Model of an ion on its first red and second blue sidebands with a Kerr term: which of two sectors lies lower

A doublet (σz = ±1, σ₊ = σ₋† = |↑⟩⟨↓|) couples to an untruncated oscillator a. In units of a's quantum,
H = a†a + 0.5σz + 0.02a†²a² + 0.4(aσ₊ + a†σ₋) + 0.1(a†²σ₊ + a²σ₋).
E₁ is the lowest energy among the states that H connects to |0,↓⟩ (no quanta), and E₂ the same for |0,↑⟩. Enclose E₂ − E₁.

Bounds, which may include a small safety margin, are rounded outwards (lower ones down, upper ones up), and pivots are rounded down. Gaps come from the printed numbers.

First sector. aσ₊ annihilates |0,↓⟩, and a†²σ₊ and a†σ₋ alternately generate |0,↓⟩, |2,↑⟩, |3,↓⟩, |5,↑⟩, |6,↓⟩, …. In this chain d(n) = ⟨n|H|n⟩ and β(n) = ⟨n−1|H|n⟩², counting sites from 0.
|3j,↓⟩: d(2j) = 3j − 0.5 + 0.02(3j)(3j−1) = 0.18j² + 2.94j − 0.5, β(2j) = 0.16(3j).
|3j+2,↑⟩: d(2j+1) = (3j+2) + 0.5 + 0.02(3j+2)(3j+1) = 0.18j² + 3.18j + 2.54, β(2j+1) = 0.01(3j+2)(3j+1).
Thus d = −0.5, 2.54, 2.62, 5.9, 6.1, 9.62, 9.94, 13.7, … and β = 0, 0.02, 0.48, 0.2, 0.96, 0.56, 1.44, 1.1, ….

Second sector. a²σ₋ annihilates |0,↑⟩, and a†σ₋ and a†²σ₊ alternately generate |0,↑⟩, |1,↓⟩, |3,↑⟩, |4,↓⟩, |6,↑⟩, ….
|3j,↑⟩: d(2j) = 3j + 0.5 + 0.02(3j)(3j−1) = 0.18j² + 2.94j + 0.5, β(2j) = 0.01(3j)(3j−1).
|3j+1,↓⟩: d(2j+1) = (3j+1) − 0.5 + 0.02(3j+1)(3j) = 0.18j² + 3.06j + 0.5, β(2j+1) = 0.16(3j+1).
Thus d = 0.5, 0.5, 3.62, 3.74, 7.1, 7.34, 10.94, 11.3, … and β = 0, 0.16, 0.06, 0.64, 0.3, 1.12, 0.72, 1.6, ….

In the first sector, ψ = (20, −1) has Σψ² = 401 and Σdψ² = −200 + 2.54 = −197.46, and the links subtract 2(20√0.02) ≥ 5.65, so ⟨H⟩ ≤ (−197.46 − 5.65)/401 ≤ −0.506. For any weight q > 0, a link can lower the energy by at most qψ(n)² + (β/q)ψ(n−1)², by a completed square. So H ≥ diag R, with R(n) = d(n) − q(n) − β(n+1)/q(n+1) and q(0) = 0. In the second sector, q(2j) = 0.8(3j) and q(2j+1) = 0.8(3j+1) give
R(2j) = 0.18j² + 2.94j + 0.5 − 0.8(3j) − 0.2 = 0.18j² + 0.54j + 0.3,
R(2j+1) = 0.18j² + 3.06j + 0.5 − 0.8(3j+1) − 0.0125(3j+2) = 0.18j² + 0.6225j − 0.325.
Beyond site 3, R(n) ≥ R(5) = 1.64 ≥ x = 0.09, so there the pivots of H − x, eliminated inwards by p(n) = d(n) − x − β(n+1)/p(n+1), are at least q(n). From q(4) = 4.8, rounding down:
p(3): 3.65 − 0.3/4.8 → 3.587
p(2): 3.53 − 0.64/3.587 → 3.351
p(1): 0.41 − 0.06/3.351 → 0.392
p(0): 0.41 − 0.16/0.392 → 0.001
All are positive, so E₂ ≥ 0.09 > −0.506 ≥ E₁.

Conversely, for E₂, ψ = (49, −50, 4, −1) has Σψ² = 4918 and Σdψ² = 1200.5 + 1250 + 57.92 + 3.74 = 2512.16, and the links subtract 2(2450√0.16 + 200√0.06 + 4√0.64) ≥ 2064.3, so ⟨H⟩ ≤ (2512.16 − 2064.3)/4918 ≤ 0.092. For E₁, q(2j) = 3j and q(2j+1) = 3j+2 give
R(2j) = 0.18j² + 2.94j − 0.5 − 3j − 0.01(3j+1) = 0.18j² − 0.09j − 0.51,
R(2j+1) = 0.18j² + 3.18j + 2.54 − (3j+2) − 0.16 = 0.18j² + 0.18j + 0.38.
Beyond site 3, R(n) ≥ R(4) = 0.03 ≥ x = −0.508, and from q(4) = 6:
p(3): 6.408 − 0.96/6 → 6.248
p(2): 3.128 − 0.2/6.248 → 3.095
p(1): 3.048 − 0.48/3.095 → 2.892
p(0): 0.008 − 0.02/2.892 → 0.001
Hence 0.596 ≤ E₂ − E₁ ≤ 0.092 + 0.508 = 0.6.

With more digits, and the two gaps' sum relative to the splitting of about 0.598:
last site kept | E₁ | E₂ | both gaps/splitting | decided | time
1 | [−0.50693, −0.50656] | [0.087, 0.101] | 0.024 | yes | 40 ms
2 | [−0.5069171, −0.5069122] | [0.09088, 0.09141] | 8.9e-4 | yes | 20 ms
3 | [−0.506916055, −0.506915958] | [0.0909462, 0.0909546] | 1.4e-5 | yes | 8 ms
So 0.5978621 ≤ E₂ − E₁ ≤ 0.5978707 from the last row, against 1 without the coupling. The last row's upper states have ⟨a†a⟩ ≈ 0.00513 and ⟨σz⟩ ≈ −0.995, against ⟨a†a⟩ ≈ 0.518 and ⟨σz⟩ ≈ −0.020 (uncertified).

With the couplings scaled by λ:
λ | E₂ − E₁
0.25 | [0.899, 0.900]
0.5 | [0.799, 0.800]
0.75 | [0.698, 0.699]
1 | [0.597, 0.598]
1.25 | [0.496, 0.497]
1.5 | [0.396, 0.397]
2 | [0.195, 0.196]